Ground-state phase diagram of the Ising model on the square lattice

The infinite square lattice consists of the integer points (x, y), with metric R² = x² + y². Each site has a spin σ = ±1, and H = Σ J σᵢσⱼ + Σ Y σᵢσⱼσₖσₗ, counting each pair once, with couplings labelled by symmetry class. Y acts on every image of the square (0,0), (1,0), (0,1), (1,1) (1 per site).

class | R² | example | pairs per site
1 | 1 | (0,0) to (1,0) | 2
2 | 2 | (0,0) to (1,1) | 2
3 | 4 | (0,0) to (2,0) | 2

Bound the ground-state energy per site, E₀, for all real J₁, J₂, J₃ and Y.

With spatial averages C = ⟨σᵢσⱼ⟩ and U = ⟨σᵢσⱼσₖσₗ⟩, the energy per site is E = 2J₁C₁ + 2J₂C₂ + 2J₃C₃ + YU. An inequality that holds in every state of a small cluster can be averaged over all the cluster's symmetry images. That makes it a linear constraint on these moments in any configuration, periodic or not. Below, a, b, c, … are the values on a cluster's sites, in order, and brackets give the classes of their pairs.

On the straight row a (0,0), b (1,0), c (2,0) [ab, bc in class 1; ac in 3], ⟨(a−b+c)²⟩ = 3 − 4C₁ + 2C₃ ≥ 1, as the sum is odd, so L₁ = 1 − 2C₁ + C₃ ≥ 0.
On the right triangle a (0,0), b (2,0), c (1,1) [ac, bc in 2; ab in 3], (a+b−c)² ≥ 1 gives L₂ = 1 − 2C₂ + C₃ ≥ 0.
On the sites of L₁, (a+b+c)² ≥ 1 gives L₃ = 1 + 2C₁ + C₃ ≥ 0.
On the square a (0,0), b (1,0), c (0,1), d (1,1), add these lines, whose means follow the arrows:
  −(ad + bc) → −2C₂
  abcd → U
Over 2⁴ states the least sum is −1, so L₄ = 1 − 2C₂ + U ≥ 0.
On the square a (0,0), b (1,0), c (0,1), d (1,1) [ab, ac, bd, cd in 1; ad, bc in 2; abcd in U], ⟨(1−a)(1+b)(1+c)(1−d) + (1+a)(1−b)(1−c)(1+d)⟩ = 2 − 8C₁ + 4C₂ + 2U, so L₅ = 1 − 4C₁ + 2C₂ + U ≥ 0.
On the sites of L₅, ⟨(1−a)(1−b)(1−c)(1−d) + (1+a)(1+b)(1+c)(1+d)⟩ = 2 + 8C₁ + 4C₂ + 2U, so L₆ = 1 + 4C₁ + 2C₂ + U ≥ 0.
On the centred square a (0,−1), b (−1,0), c (0,0), d (1,0), e (0,1) [ac, bc, cd, ce in 1; ab, ad, be, de in 2; ae, bd in 3], ⟨(a+b−c+d+e)²⟩ = 5 − 8C₁ + 8C₂ + 4C₃ ≥ 1, so L₇ = 1 − 2C₁ + 2C₂ + C₃ ≥ 0.
On the sites of L₇, ⟨(a+b+c+d+e)²⟩ = 5 + 8C₁ + 8C₂ + 4C₃ ≥ 1, so L₈ = 1 + 2C₁ + 2C₂ + C₃ ≥ 0.

These, with the obvious 1 − C₃ ≥ 0 and 1 − U ≥ 0, enclose a polytope with 8 vertices. As E is linear, its least value at a vertex bounds E₀ from below.

vertex | k with Lₖ = 0 | C₁ | C₂ | C₃ | U | E
I | 1, 2, 4, 5 | 1 | 1 | 1 | 1 | 2J₁ + 2J₂ + 2J₃ + Y
II | 5, 6, 7, 8 | 0 | −1 | 1 | 1 | 2J₃ + Y − 2J₂
III | 2, 3, 4, 6 | −1 | 1 | 1 | 1 | 2J₂ + 2J₃ + Y − 2J₁
IV | 1, 5, 7 | 1/2 | 0 | 0 | 1 | J₁ + Y
V | 4, 5, 6 | 0 | 0 | 1 | −1 | 2J₃ − Y
VI | 1, 2, 3, 4, 5, 6, 7, 8 | 0 | 0 | −1 | −1 | −2J₃ − Y
VII | 3, 6, 8 | −1/2 | 0 | 0 | 1 | Y − J₁
VIII | 1, 2, 3, 7, 8 | 0 | 0 | −1 | 1 | Y − 2J₃

Periodic structures realize these:
I: σ = +1 everywhere.
II: σ = −1 only where y ≡ 0 mod 2 (2-site cell).
III: σ = −1 only where x + y ≡ 0 mod 2 (2-site √2×√2 cell).
IV: σ = −1 only where y ≡ 0, 1 mod 4 (4-site cell).
V: σ = −1 only at (0,0), with periods (2,0), (0,2) (4-site 2×2 cell).
VI: σ = −1 only where x − y ≡ 0, 1 mod 4 (4-site cell).
VII: σ = −1 only where 2x + y ≡ 0, 1 mod 4 (4-site cell).
VIII: σ = −1 only at (0,0), (1,1), (1,2), (0,3), with periods (2,2), (2,−2) (8-site 2√2×2√2 cell).

As all 8 are realized, the bound is always exact. A realized vertex is a ground state wherever no adjacent vertex (in brackets) is lower, for example:
VI: J₁ + J₂ + 2J₃ + Y ≥ 0 (I), 2J₃ + Y ≥ J₂ (II), J₂ + 2J₃ + Y ≥ J₁ (III), J₁ + 2J₃ + 2Y ≥ 0 (IV), J₃ ≥ 0 (V), 2J₃ + 2Y ≥ J₁ (VII), Y ≥ 0 (VIII).
VII: J₁ + 2J₃ ≥ 2J₂ (II), 2J₂ + 2J₃ ≥ J₁ (III), J₁ ≥ 2J₃ + 2Y (VI), J₁ ≥ 2J₃ (VIII).
VIII: J₁ + J₂ + 2J₃ ≥ 0 (I), 2J₃ ≥ J₂ (II), J₂ + 2J₃ ≥ J₁ (III), J₁ + 2J₃ ≥ 0 (IV), Y ≤ 0 (VI), 2J₃ ≥ J₁ (VII).

The last table starts from the box in which each moment has its own range, and admits the Lₖ by cluster size. It counts the region's vertices and those that a structure realizes. The searches whose results were kept took 0.7 s.

inequalities | vertices | realized | relative volume
none | 16 | 2 | 10.7
up to 3 sites | 12 | 4 | 4.44
up to 4 sites | 7 | 6 | 1.11
up to 5 sites | 8 | 8 | 1.00